A one-dimensional cluster ABC with contact forces

The real line holds one particle A of mass 3, one particle B of mass 5 and one particle C of mass 1. H = Σpᵢ²/2mᵢ + Σgᵢⱼδ(xᵢ − xⱼ) over three pairs (ħ = 1), where g(AB) = −1, g(AC) = −3 and g(BC) = −1. Is ABC stable, and where is the bottom E of its spectrum?

Decimal bounds, including those on the margin of stability, are rounded outwards (lower ones down, upper ones up). Percentages come from the printed bounds.

A pair of reduced mass μ has the cusp exp(−κ|x|), with κ = −μg: κ(AB) = 1 × 15/8 = 15/8, κ(AC) = 3 × 3/4 = 9/4 and κ(BC) = 1 × 5/6 = 5/6. So AB is bound at −½ × 15/8 × 1 = −15/16, AC is bound at −½ × 9/4 × 3 = −27/8 and BC is bound at −½ × 5/6 × 1 = −5/12.

Hall–Post: the internal kinetic energy is the sum of the pairs' relative ones with weights (mᵢ + mⱼ)/9, and each weight divides that pair's energy. That gives E ≥ −(15/16)/(8/9) − (27/8)/(4/9) − (5/12)/(2/3) = −1187/128 ≥ −9.2735.

Barta: E is at least the least Hψ/ψ of any positive ψ. The product ψ of the three cusps cancels every δ, and decays in each gap at the rate a = Σκ of the pairs spanning it. With vᵢ = −∂ᵢ ln ψ/mᵢ, the three orderings up to reflection have
ordering | a | v | Hψ/ψ = −Σ½mv² | probability
ABC | 33/8, 37/12 | −11/8, 5/24, 37/12 | −363/128 − 125/1152 − 1369/288 = −739/96 | 65/238
ACB | 33/8, 65/24 | −11/8, 17/12, 13/24 | −363/128 − 289/288 − 845/1152 = −439/96 | 37/119
BAC | 65/24, 37/12 | −13/24, −1/8, 37/12 | −845/1152 − 3/128 − 1369/288 = −529/96 | 99/238
The least value, in ABC, proves E ≥ −739/96 ≥ −7.6980. The probabilities go as 1/Πa, and averaging gives E ≤ −33223/5712 ≤ −5.8163.

The v need not be a gradient. Squaring ∂ᵢ + mᵢvᵢ proves E ≥ −max Σ½mv² whenever the separation speeds of two neighbours, before and after their exchange, add up to at least −2g: 2 for AB, 6 for AC and 2 for BC. The optimum rounds to this, with v reversed and negated in mirror images.
ordering | v | Σ½mv²
ABC | −1.21, 0.18, 2.7 | 5.92215
ACB | −1.61, 1.24, 0.72 | 5.95295
BAC | −0.62, −0.01, 3.14 | 5.89095
In BAC, for instance, BA has 0.61 + 1.39 = 2 with ABC and AC has 3.15 + 2.85 = 6 with BCA. Hence E ≥ −5.95295.

For an upper bound, let the rate in a gap depend freely on the two groups that it separates: a = 4.2 for A–BC, 3.1 for B–AC and 3 for C–AB.
ordering | probability, rounded to sum to 1 | v | Σ½mv² | contacts Σga
ABC | 0.3010 | −1.4, 0.24, 3 | 7.584 | −4.2 − 3 = −7.2
ACB | 0.2912 | −1.4, 1.1, 0.62 | 4.506 | −12.6 − 3.1 = −15.7
BAC | 0.4078 | −0.62, 1/30, 3 | 5.463 | −3.1 − 9 = −12.1
The unrounded entries give E ≤ −5.8513, and sums of 3, 8 and 24 such functions give −5.8600, −5.8756 and −5.8789 (0.67 s).

Against E ≤ −5.8789, relative gaps are 58% for Hall–Post, 31% for Barta and 0.66% for the unrounded v, whose bound is −5.9177 (8 ms). Uncertified, the optimum's multipliers (and the trial state) give probability 0.398 (0.402) to BAC, 0.343 (0.317) to ABC and 0.259 (0.281) to ACB, while ⟨δ⟩ is 2.48 (2.51) for AB, 2.50 (2.48) for AC and 1.86 (1.80) for BC.

Thresholds are −27/8 for B + AC, −15/16 for C + AB and −5/12 for A + BC. So ABC is stable, by at least 2.5039 and at most 2.5427, against B + AC.